Where are the electrons of Bi⁵⁰⁺?

Bi⁵⁰⁺ (arsenic-like bismuth) has 33 electrons and a fixed nucleus, with H = Σᵢ(−½∇ᵢ² − 83/rᵢ) + W (continuum, nonrelativistic, atomic units), where W sums 1/rᵢⱼ over 528 pairs. Let n count the electrons within R of the nucleus. Bound ⟨n⟩ in an exact ground state, of energy E, for R = 0.024, 0.086, 0.28 and 0.46 bohr.

Bounds are rounded outwards (lower ones down, upper ones up). The gap and percentages come from the printed numbers.

The Hartree–Fock determinant [Ar] 3d¹⁰ 4s² 4p³ ⁴S° gives E ≤ −18266. So for any number t, a lower bound L on H + tn gives, in the ground state, t⟨n⟩ ≥ L − E ≥ L + 18266. Smearing the 33 electrons to Gaussians of width s lowers their repulsion, and their difference from a screening charge (charges q shaped like exp(−r²/a²)) has a positive Coulomb energy. Dropping that square gives Onsager's inequality W ≥ Σᵢu(rᵢ) − D, with u(r) = maxₛ[Σq erf(r/√(a² + s²))/r − 1/(√(2π)s)] and D = ΣΣqq′/√(π(a² + a′²)). That leaves independent electrons, whose lowest levels we add up. At t = 0, (q, a) = (1.6, 0.017), (5.8, 0.049), (17.1, 0.13), (8.5, 0.29) gives D ≤ 3331.66 (the unrounded sum of self-energies near 60.1, 274, 897, 99.4 and cross terms near 202, 235, 52.8, 806, 189, 516). At a few radii, with one term for each Gaussian and the smeared electron's self-energy last, adding the terms as rounded:

r | best s | u(r) | screened charge 83 − ru
0.01 | 0.012 | 81 + 128 + 148 + 33 − 33 = 357 | 79.4
0.02 | 0.015 | 63 + 122 + 146 + 33 − 27 = 337 | 76.3
0.05 | 0.024 | 31.5 + 93.4 + 139.3 + 32.6 − 16.6 = 280.2 | 69.0
0.1 | 0.039 | 16.0 + 56.6 + 120.1 + 31.5 − 10.2 = 214.0 | 61.6
0.2 | 0.069 | 8.0 + 29.0 + 80.8 + 27.9 − 5.8 = 139.9 | 55.0
0.5 | 0.20 | 3.20 + 11.59 + 34.10 + 16.24 − 1.99 = 63.14 | 51.4
1 | 0.45 | 1.60 + 5.79 + 17.06 + 8.43 − 0.89 = 31.99 | 51.0

Lower bounds on the filled levels of −½∇² − 83/r + u are 1s² −3104.50, 2s² −611.47, 2p⁶ −594.83, 3s² −218.06, 3p⁶ −210.15, 3d¹⁰ −195.34, 4s² −108.04, 4p³ −104.47, so E ≥ −15180.83 − 3331.66 ≥ −18513. That gap, 247 or 1.4% of the upper bound's size, gets divided by t, so t can't be small, while a large t distorts the atom.

The term tn is a barrier of radius R for t > 0, which bounds the count from below, and a well for t < 0, which bounds it from above. The screening is refitted each time. The table has the best t tried from a round series, and, if that gives information, a smaller and a larger one.

R | t | L | count
0.024 | 700 | −17192 | ≥ 1.5
0.024 | 1500 | −15847 | ≥ 1.6
0.024 | 3000 | −13915 | ≥ 1.4
0.024 | −500 | −19542 | ≤ 2.6
0.024 | −1000 | −20651 | ≤ 2.4
0.024 | −2000 | −23176 | ≤ 2.5
0.086 | 150 | −17067 | ≥ 7.9
0.086 | 300 | −15768 | ≥ 8.3
0.086 | 700 | −13355 | ≥ 7.0
0.086 | −100 | −19565 | ≤ 13.0
0.086 | −200 | −20699 | ≤ 12.2
0.086 | −500 | −24762 | ≤ 13.0
0.28 | 50 | −17133 | ≥ 22.6
0.28 | 100 | −15829 | ≥ 24.3
0.28 | 200 | −13956 | ≥ 21.5
0.28 | −100 | −21519 | ≤ 32.6
0.28 | −200 | −24733 | ≤ 32.4
0.28 | −500 | −34526 | ≤ 32.6
0.46 | 70 | −16372 | ≥ 27.0
0.46 | 150 | −14123 | ≥ 27.6
0.46 | 300 | −11970 | ≥ 20.9
0.46 | −1000 | −51431 | ≤ 33.2 (no information)

For the barrier of height 100 and radius 0.28, (q, a) = (1.8, 0.018), (6, 0.052), (12.6, 0.13), (12.7, 0.32) gives D ≤ 2930.48 and, per electron, the lower bounds 1s² −3026.77, 2s² −529.85, 2p⁶ −514.15, 3s² −143.09, 3p⁶ −133.72, 3d¹⁰ −115.59, 4s² −93.16, 4p³ −89.57, so H + tn ≥ −12897.57 − 2930.48 ≥ −15829. Hence ⟨n⟩ ≥ (−15829 + 18266)/100 ≥ 24.3. Keeping the screening of t = 0 would give only 24.0.

For the well of depth 200 and radius 0.28, (q, a) = (1.5, 0.017), (5.3, 0.047), (14.9, 0.13), (11.2, 0.17) gives D ≤ 3653.96 and, per electron, the lower bounds 1s² −3293.36, 2s² −799.07, 2p⁶ −782.42, 3s² −400.95, 3p⁶ −394.30, 3d¹⁰ −381.49, 4f⁵ −243.40, so H + tn ≥ −21078.98 − 3653.96 ≥ −24733. Hence ⟨n⟩ ≤ (−24733 + 18266)/(−200) ≤ 32.4.

Taking the best rows, and that the count lies between 0 and 33:

R | subshells with ⟨r⟩ < R | determinant's count | certified count | enclosed charge 83 − ⟨n⟩
0.024 | 1s | 2.0 | 1.6 to 2.4 | 80.6 to 81.4
0.086 | 1s 2s 2p | 10.0 | 8.3 to 12.2 | 70.8 to 74.7
0.28 | 1s 2s 2p 3s 3p 3d | 27.9 | 24.3 to 32.4 | 50.6 to 58.7
0.46 | 1s 2s 2p 3s 3p 3d 4s 4p | 32.0 | 27.6 to 33.0 | 50.0 to 55.4

The intervals span 40%, 39%, 29% and 17% of the determinant's counts. On average at most 5.4 electrons lie beyond 0.46 bohr.